Kerr modes with hopping on an infinite chain with third-neighbour bonds

The a are boson annihilation operators, with no limit on the numbers n = a†a. H is the sum of h over all shifts of the site numbers. Enclose the ground-state energy per site, e₀, for
  (a) h = 4a₁†a₁ + 2a₁†²a₁² − (8a₁ + a₂†a₁ + a₄†a₁ + h.c.)
  (b) h = a₁†a₁ + a₁†²a₁² − (4a₁ + 4a₂†a₁ + 2a₄†a₁ + h.c.)
  (c) h = −2a₁†a₁ + a₁†²a₁² − (2a₂†a₁ + 2a₄†a₁ + h.c.)
  (d) h = 6a₁†a₁ + a₁†²a₁² − (4a₁ + 4a₂†a₁ + 4a₄†a₁ + h.c.)

Bounds are rounded outwards (lower ones down, upper ones up). Percentages come from the rounded numbers as printed.

(a) With |A|² = A†A, put each term that changes the n's into a square:
  |a₁ − a₂|² = a₁†a₁ + a₂†a₂ − (a₂†a₁ + h.c.)
  |a₁ − a₄|² = a₁†a₁ + a₄†a₄ − (a₄†a₁ + h.c.)
  (4/3)|−3 + 2a₁|² = 12 + (16/3)a₁†a₁ − (8a₁ + h.c.)
Since a†²a² = n(n − 1), what is left, up to shifts, is −12 and a function of each whole number n:
  2n₁(n₁ − 1) − (16/3)n₁ ≥ −20/3, at n₁ = 2
The squares are nonnegative, so adding all this gives e₀ ≥ −56/3 ≥ −18.6667.

For an upper bound, take coherent states with α = (1.2) in every cell, which replace each a and a† by its α. Then ⟨h⟩ = 4·1.44 + 2·2.0736 − 16·1.2 − 2·1.44 − 2·1.44 = −15.0528.

Hence −18.6667 ≤ e₀ ≤ −15.0528, a gap of 24% of the trial energy's depth below the vacuum (at 0).

(b) Take
  4|a₁ − a₂|² = 4a₁†a₁ + 4a₂†a₂ − (4a₂†a₁ + h.c.)
  2|a₁ − a₄|² = 2a₁†a₁ + 2a₄†a₄ − (2a₄†a₁ + h.c.)
  (2/5)|−5 + 2a₁|² = 10 + (8/5)a₁†a₁ − (4a₁ + h.c.)
What is left, up to shifts, is −10 and
  n₁(n₁ − 1) − (63/5)n₁ ≥ −231/5, at n₁ = 7
So e₀ ≥ −281/5 = −56.2.

For an upper bound, take coherent states with α = (2.5) in every cell. Then ⟨h⟩ = 6.25 + 39.0625 − 8·2.5 − 8·6.25 − 4·6.25 = −49.6875.

Hence −56.2 ≤ e₀ ≤ −49.6875, a gap of 13% of the trial energy's depth below the vacuum (at 0).

(c) Take
  2|a₁ − a₂|² = 2a₁†a₁ + 2a₂†a₂ − (2a₂†a₁ + h.c.)
  2|a₁ − a₄|² = 2a₁†a₁ + 2a₄†a₄ − (2a₄†a₁ + h.c.)
What is left, up to shifts, is
  n₁(n₁ − 1) − 10n₁ ≥ −30, at n₁ = 5
So e₀ ≥ −30.

For an upper bound, take coherent states with α = (2.2) in every cell. Then ⟨h⟩ = −2·4.84 + 23.4256 − 4·4.84 − 4·4.84 = −24.9744.

Hence −30 ≤ e₀ ≤ −24.9744, a gap of 20% of the trial energy's depth below the vacuum (at 0).

(d) Take
  4|a₁ − a₂|² = 4a₁†a₁ + 4a₂†a₂ − (4a₂†a₁ + h.c.)
  4|a₁ − a₄|² = 4a₁†a₁ + 4a₄†a₄ − (4a₄†a₁ + h.c.)
  (2/5)|−5 + 2a₁|² = 10 + (8/5)a₁†a₁ − (4a₁ + h.c.)
What is left, up to shifts, is −10 and
  n₁(n₁ − 1) − (58/5)n₁ ≥ −198/5, at n₁ = 6
So e₀ ≥ −248/5 = −49.6.

For an upper bound, take coherent states with α = (2.5) in every cell. Then ⟨h⟩ = 6·6.25 + 39.0625 − 8·2.5 − 8·6.25 − 8·6.25 = −43.4375.

Hence −49.6 ≤ e₀ ≤ −43.4375, a gap of 14% of the trial energy's depth below the vacuum (at 0).